Ground state of 5 logarithmic charges on the half-line x > −4 beside 2 fixed charges

5 classical unit charges move on the half-line x > −4, with the pair energy −ln|x − x′|. Each also has the energy U(x) = x − 5 ln|x + 4| − 2 ln|x|, from a uniform field, a charge 5 fixed at −4 and a charge 2 fixed at 0. Find the lowest energy E₀, and how many charges lie on each side of 0.

Bounds, including the cost of any other n, are rounded outwards (lower ones down, upper ones up). Gaps come from the printed bounds.

With the order fixed, and the number n of charges left of 0, every term is convex, so the energy lies above its tangent plane and a stationary point is that sector's minimum. Following Stieltjes, let y = Π(x − x_i). The force on x_i from the other mobile charges is y″/(2y′), and must equal U′ = 1 − 5/(x + 4) − 2/x. So (x² + 4x)y″ + (−2x² + 6x + 16)y′ vanishes at all 5 zeros of y, and is a multiple of y. The leading power fixes the factor as −10x + λ, with λ still free.

Moving −10xy to the left leaves a tridiagonal eigenvalue problem for λ:
1 ↦ 10x
x ↦ 8x² + 6x + 16
x² ↦ 6x³ + 14x² + 40x
x³ ↦ 4x⁴ + 24x³ + 72x²
x⁴ ↦ 2x⁵ + 36x⁴ + 112x³
x⁵ ↦ 50x⁵ + 160x⁴
The leading minors of λ minus this matrix, by the three-term recursion, are
λ
λ² − 6λ − 160
λ³ − 20λ² − 396λ + 2240
λ⁴ − 44λ³ − 348λ² + 14336λ + 15360
λ⁵ − 80λ⁴ + 788λ³ + 35824λ² − 323328λ − 1556480
λ⁶ − 130λ⁵ + 4468λ⁴ + 10504λ³ − 2003168λ² + 10022400λ + 72908800

The last has 6 real roots. Each gives a y with a different n, as isolating its zeros in interval arithmetic shows, so every sector is covered. Σx and E use the unrounded zeros.
λ | Σx | zeros | n | E, at least
−18.676 | 34.338 | 1.805, 3.735, 6.148, 9.221, 13.429 | 0 | −56.5395
−4.054 | 27.027 | −2.007, 2.753, 5.263, 8.388, 12.63 | 1 | −57.896634
11.067 | 19.467 | −2.397, −1.355, 4.119, 7.391, 11.708 | 2 | −56.2273
27.758 | 11.121 | −2.653, −1.808, −0.938, 5.999, 10.52 | 3 | −51.4954
46.499 | 1.75 | −2.846, −2.129, −1.387, −0.677, 8.789 | 4 | −43.4362
67.406 | −8.703 | −2.998, −2.378, −1.73, −1.087, −0.51 | 5 | −31.6427
Each sector attains its E, so −57.896634 ≤ E₀ ≤ −57.896633, with n = 1. Any other n costs at least 1.3 more. For n = 1, y ≈ x⁵ − 27.03x⁴ + 230.6x³ − 573.9x² − 780.6x + 3080.

Cluster bounds, for comparison. Averaging over all subsets of m charges, E is 20/(m(m − 1)) times the mean energy of a subset in the weaker field tU, with t = (m − 1)/4. The same equation gives a subset's minimum. The last column is the gap per pair, relative to the unit coupling.
m | t | best positions | minimum | factor | lower bound | gap
2 | 1/4 | −1.928, 8.699 | −6.16804 | 10 | −61.681 | 38%
3 | 1/2 | −1.977, 4.595, 10.818 | −18.00890 | 10/3 | −60.030 | 21%
4 | 3/4 | −1.997, 3.348, 6.933, 11.925 | −35.28120 | 5/3 | −58.802 | 9.1%